Proving the ground-state spin of a triakis tetrahedron as a hopping varies

The eight sites have one orbital each, and the 18 bonds are 1–2–3–4, 1–3, 1–4, 1–5, 1–6, 1–7, 2–4, 2–5, 2–6, 2–8, 3–5, 3–7, 3–8, 4–6, 4–7 and 4–8. The Hamiltonian is H = −t Σ hᵢⱼ + Σ εᵢnᵢ + U Σ nᵢ↑nᵢ↓, where hᵢⱼ = Σσ (c†ᵢσ cⱼσ + h.c.) hops along a bond. Here t = 1 and U = 12, so energies are in units of t. The site energy εᵢ is −3 on sites 1, 2, 3 and 4, and 0 elsewhere.

Let H(λ) be this Hamiltonian with the hopping on 1–5, 1–6, 1–7, 2–5, 2–6, 2–8, 3–5, 3–7 and 3–8 multiplied by λ. E(S) is the finite model's lowest energy with eight electrons and total spin S. Which spin is lowest at each point of 0.4 ≤ λ ≤ 1?

Lower bounds are rounded down, intervals where the spin is proved are rounded inwards, and those that contain a crossing outwards. Percentages come from the printed intervals.

Values on a grid prove nothing in between, but each E is a minimum of functions linear in λ, and so is concave. It therefore lies above the chord through any two lower bounds, between their points, and below the straight line ⟨H(λ)⟩ of any one trial state, whose slope is that state's hopping energy on the scaled bonds per unit λ. The lower bounds below come from verified Cholesky factorizations (the numbers of multiplets are 1764 for S = 0 and 2352 for S = 1; 18 s in all), and the lines from the lowest state at each point, rounded upwards.

λ | E(0) ≥ | line above E(0) | E(1) ≥ | line above E(1) | other spins ≥
0.4 | −13.5056 | −13.1789 − 0.8162λ | −13.5833 | −13.326 − 0.6429λ | −13.5428
0.6 | −13.7153 | −12.9464 − 1.2812λ | −13.7759 | −13.0076 − 1.2803λ | −13.6399
0.7 | −13.9121 | −12.1192 − 2.5611λ | −13.9174 | −12.8367 − 1.5436λ | −13.7068
0.72 | −13.9644 | −12.0399 − 2.6728λ | −13.9488 | −12.8021 − 1.5924λ | −13.7217
1 | −14.8724 | −11.1527 − 3.7196λ | −14.6454 | −11.1802 − 3.4651λ | −14.1740

The lines above E(0) from λ = 0.72 and 1 meet at λ ≈ 0.84754, at a height of −14.3052. The nearest rival chord, under E(1), is at −14.2661 there and clears both ends too, so S = 0 on that whole interval. Between λ = 0.7 and 0.72, the chord under E(0) minus the line −12.8367 − 1.5436λ above E(1) goes from 0.00512 to −0.016308, which gives S = 1 from 0.7 up to 0.7047. Between λ = 0.72 and 0.7, the chord under E(1) minus the line −12.0399 − 2.6728λ above E(0) goes from 0.015516 to −0.00654, which gives S = 0 from 0.72 down to 0.706. The points were chosen one at a time, each near the middle of a long stretch that was still open. Using every interval's chords and the lines from its two ends, they decide this much:

point added | proved | share of the range left open
0.4 and 1 | S = 1 on (0.4, 0.447); S = 0 on (0.884, 1) | 73%
0.6 | S = 1 on (0.4, 0.637); S = 0 on (0.854, 1) | 36%
0.7 | S = 1 on (0.4, 0.703); S = 0 on (0.741, 1) | 6.3%
0.72 | S = 1 on (0.4, 0.7047); S = 0 on (0.7055, 1) | 0.13%

The triplet and the singlet cross somewhere in 0.7047 ≤ λ ≤ 0.7055. At λ = 0.7 their lines' slopes are −1.5436 and −2.5611, so raising λ favours the singlet.